Stability against breakup of charges (−2, −1, −1, +5, −1) of masses (3, 2, 2, 1.5, 1)

Five point charges move in continuous three-dimensional space, with H = Σ pᵢ²/2mᵢ + Σᵢ<ⱼ qᵢqⱼ/rᵢⱼ and ħ = 1. Particles 1 to 5 have charges −2, −1, −1, +5, −1 and masses 3, 2, 2, 1.5, 1. E is the bottom of the spectrum, at zero total momentum, with identical particles symmetric in space. Labels such as 14 name groups of particles. Is there a bound state, and by how much?

All bounds are rounded outwards (lower ones down, upper ones up). Percentages come from the printed numbers and, except the first trial function's, are rounded down.

By the HVZ theorem the continuum starts at the lowest breakup into two fragments. A trial energy proves binding only against lower bounds on those. A fragment with no attraction counts as 0, and a pair with attraction −g/r and ν = 1/mᵢ + 1/mⱼ has −g²/(2ν). Triples are bounded below by a verified local energy (Barta) or by their pairs, and quadruples by a splitting into triples. Upper bounds come from Gaussians or from their own breakups. Rounded outwards:
14: g = 10, ν = 1, energy −50
24, 34: g = 5, ν = 7/6, energy [−10.715, −10.714]
45: g = 5, ν = 5/3, energy −7.5
124, 134: [−56.036, −55.923], at least 11% below its pair 14
145: [−53.712, −53.603], at least 7.2% below its pair 14
234: [−19.948, −19.918], at least 85% below its pair 24
245, 345: [−16.771, −16.679], at least 55% below its pair 24
1234: [−60.249, −59.662]
1245, 1345: [−58.248, −57.879]
2345: [−24.314, −24.010]

The breakups, up to symmetry, are:
fragments | their charges | energy
1234 + 5 | +1, −1 | [−60.249, −59.662]
1245 + 3 | +1, −1 | [−58.248, −57.879]
124 + 35 | +2, −2 | [−56.036, −55.923]
145 + 23 | +2, −2 | [−53.712, −53.603]
235 + 14 | −3, +3 | −50
2345 + 1 | +2, −2 | [−24.314, −24.010]
234 + 15 | +3, −3 | [−19.948, −19.918]
245 + 13 | +3, −3 | [−16.771, −16.679]
125 + 34 | −4, +4 | [−10.715, −10.714]
123 + 45 | −4, +4 | −7.5
1235 + 4 | −5, +5 | 0
The lowest is 1234 + 5. If the lowest breakup has oppositely charged fragments, their 1/r tail binds them. Here every breakup is of that type. So the system is bound whatever a trial function gives.

A first trial function is exp(−Σ aᵢⱼrᵢⱼ²), with a₁₄ = 28, a₂₄ = a₃₄ = 1.6, a₄₅ = 0.17 and the rest zero. Its kinetic energy is (3/2)Σaν ≈ (3/2)(28 × 1 + 2 × 1.6 × 7/6 + 0.17 × 5/3) ≈ 48.0. Each ⟨1/r⟩ is √(8/(πΩ)), where Ω is the pair's resistance in a network of conductances aᵢⱼ: Ω₁₂ = Ω₁₃ = 0.6607, Ω₁₄ = 0.03571, Ω₁₅ = 5.918, Ω₂₃ = 1.250, Ω₂₄ = Ω₃₄ = 0.6250, Ω₂₅ = Ω₃₅ = 6.507, Ω₄₅ = 5.882. The potential energy is 4 × 1.963 − 10 × 8.445 + 2 × 0.6560 + 1.427 − 10 × 2.019 + 2 × 0.6256 − 5 × 0.6580 ≈ −96.1. The total, about −48.1, is 20% short of −60.249.

Sums of such Gaussians, symmetrized and with every aᵢⱼ locally optimized as a random search adds terms, under a growing cap on their widths, give in ball arithmetic the upper bounds U. Margins are relative, and rounded down.
Gaussians | U | margin below −60.249 | below −59.662 (no proof) | seconds
1 | −51.2 | −15.1% | −14.2% | 0.03
4 | −59.2 | −1.75% | −0.775% | 0.2
12 | −60.0 | −0.414% | 0.566% | 0.8
35 | −60.265 | 0.0265% | 1.01% | 2.6
100 | −60.321 | 0.119% | 1.10% | 7.8
300 | −60.329 | 0.132% | 1.11% | 32

U first passes −60.249 with 35 Gaussians. The system is bound, by at least 0.0800. A separate splitting of H into triples gives E ≥ −61.34, so the binding energy is at most 1.68.

In the last trial state (⟨1/r⟩ is rounded so as to raise the energy, and ⟨r⟩ is uncertified):
pairs | qᵢqⱼ | ⟨1/r⟩ | ⟨r⟩ | ⟨r⟩ of the pair alone
12, 13 | +2 | 3.1503 | 0.459 | –
14 | −10 | 9.9788 | 0.150 | 0.150
15 | +2 | 1.3420 | 1.18 | –
23 | +1 | 2.1257 | 0.633 | –
24, 34 | −5 | 3.3691 | 0.456 | 0.350
25, 35 | +1 | 1.1304 | 1.27 | –
45 | −5 | 1.3701 | 1.18 | 0.500